The saturation field of the spin-1 XXZ J₁–J₂ chain with single-ion anisotropy and biquadratic exchange

Each site n ∈ ℤ has a spin Sₙ of length 1 (ħ = 1), and

H = H₀ − h Sᶻ_total, with H₀ = Σₙ [−(SˣₙSˣₙ₊₁ + SʸₙSʸₙ₊₁) − 2 SᶻₙSᶻₙ₊₁ + 0.5 (SˣₙSˣₙ₊₂ + SʸₙSʸₙ₊₂) + SᶻₙSᶻₙ₊₂ + (Sᶻₙ)² − (Sₙ·Sₙ₊₁)²].

Bracket h_sat, the least h at which the polarized state is a ground state.

Bounds, and their ratios to the one-magnon threshold h₁, are rounded outwards (lower ones down, upper ones up), sometimes with a tiny safety margin. Those ratios and the excesses come from the printed numbers.

The polarized state has ⟨H₀⟩ = −2 × 1 + 2 × 1 − 1 = −1 per site. A magnon (one spin lowered by a step) of momentum k costs h + T(k), with T(k) = 1 − 2 cos k + cos 2k.

With u = cos k, h + T = h + 2u² − 2u. This is h at k = 0 and h + 4 at k = π. Over all k, the largest root in h occurs at cos k = 1/2. Below it a magnon lowers the energy, so h_sat ≥ h₁ = 0.5, where h + T = 2(u − 0.5)².

N magnons that change H₀ by E prove h_sat ≥ −E/N. A site named twice is lowered twice. On Bloch sums of the magnon pairs S₁S₂, S₁S₄, S₁S₆ and S₁S₈ with momentum π, H₀ changes by [[−2, 1, 0, 0], [1, 2, 1, 0], [0, 1, 2, 1], [0, 0, 1, 2]], with lowest level at most −2.2499, so h_sat ≥ 1.1249, above h₁. Each row below limits the span from the first magnon to the last, in sites, which cramps the larger N.

N | greatest span | states | momentum | mean span | h_sat ≥ | above h₁?
2 | 48 | 49 | π | 1.1 | 1.1249 | yes
3 | 24 | 324 | 0.65π | 2.4 | 1.0622 | yes
4 | 12 | 430 | 0 | 3.4 | 1.1460 | yes
5 | 8 | 378 | 0.24π | 4.7 | 1.0969 | yes
6 | 6 | 216 | π | 5.0 | 1.0549 | yes

The four magnons favour S₁S₂S₃S₄ (47%), S₁S₂S₂S₃ (13%) and S₁S₂S₄S₅ (6.6%), with the rest spread over other configurations. A matrix-product state of bond dimension 16 has ⟨H₀⟩ ≤ −1.81687 and ⟨Sᶻ⟩ ≥ 0.28907 per site, which gives h_sat ≥ (−1 + 1.81687)/(1 − 0.28907) ≥ 1.1490.

From above, H is the sum of the translates of

K = −(1/2) [Sˣ₁Sˣ₂ + Sʸ₁Sʸ₂ + Sˣ₂Sˣ₃ + Sʸ₂Sʸ₃ + (S₁·S₂)² + (S₂·S₃)²] − Sᶻ₁Sᶻ₂ − Sᶻ₂Sᶻ₃ + (1/2) (Sˣ₁Sˣ₃ + Sʸ₁Sʸ₃) + Sᶻ₁Sᶻ₃ + (1/3) [(Sᶻ₁)² + (Sᶻ₂)² + (Sᶻ₃)²] − h[(1/3) (Sᶻ₁ + Sᶻ₂ + Sᶻ₃)],

whose polarized state lies below all its states with 1, 2, 3 and 4 magnons beyond h ≈ 2.50000, 1.634, 1.507 and 0.817 respectively (no larger number needs more than the highest of these), so h_sat ≤ 2.50001. Longer runs of sites, and added terms that cancel between translates, give these upper bounds:

cluster | equal shares | best terms added | excess over 1.1490 | time
S₁S₂S₃ | 2.50001 | 1.50001 | 31% | 0.05 s
S₁…S₄ | 1.648 | 1.50001 | 31% | 0.07 s
S₁…S₅ | 1.480 | 1.275 | 11% | 0.3 s

So 1.1490 ≤ h_sat ≤ 1.275, which is 2.2 to 2.6 times h₁. The lower bound comes from the matrix-product state, and the upper from the row S₁…S₅, by separate certificates that are not printed.

With coupling g on (Sₙ·Sₙ₊₁)², and 2, 3 and 4 magnons kept within spans of only 32, 16 and 10 sites, which can understate or hide their binding:

g | h₁ | reached at | from 2 to 4 magnons | best upper bound on S₁…S₅
−0.25 | 0.5 | cos k = 1/2 | 0.7788 (N = 2) | 0.8897
−0.5 | 0.5 | cos k = 1/2 | 0.8928 (N = 2) | 1.0001
−1.5 | 0.5 | cos k = 1/2 | 1.6047 (N = 4) | 1.7204
−2 | 0.5 | cos k = 1/2 | 2.7027 (N = 2) | 2.7601
−3 | 0.5 | cos k = 1/2 | 5.1250 (N = 2) | 5.1684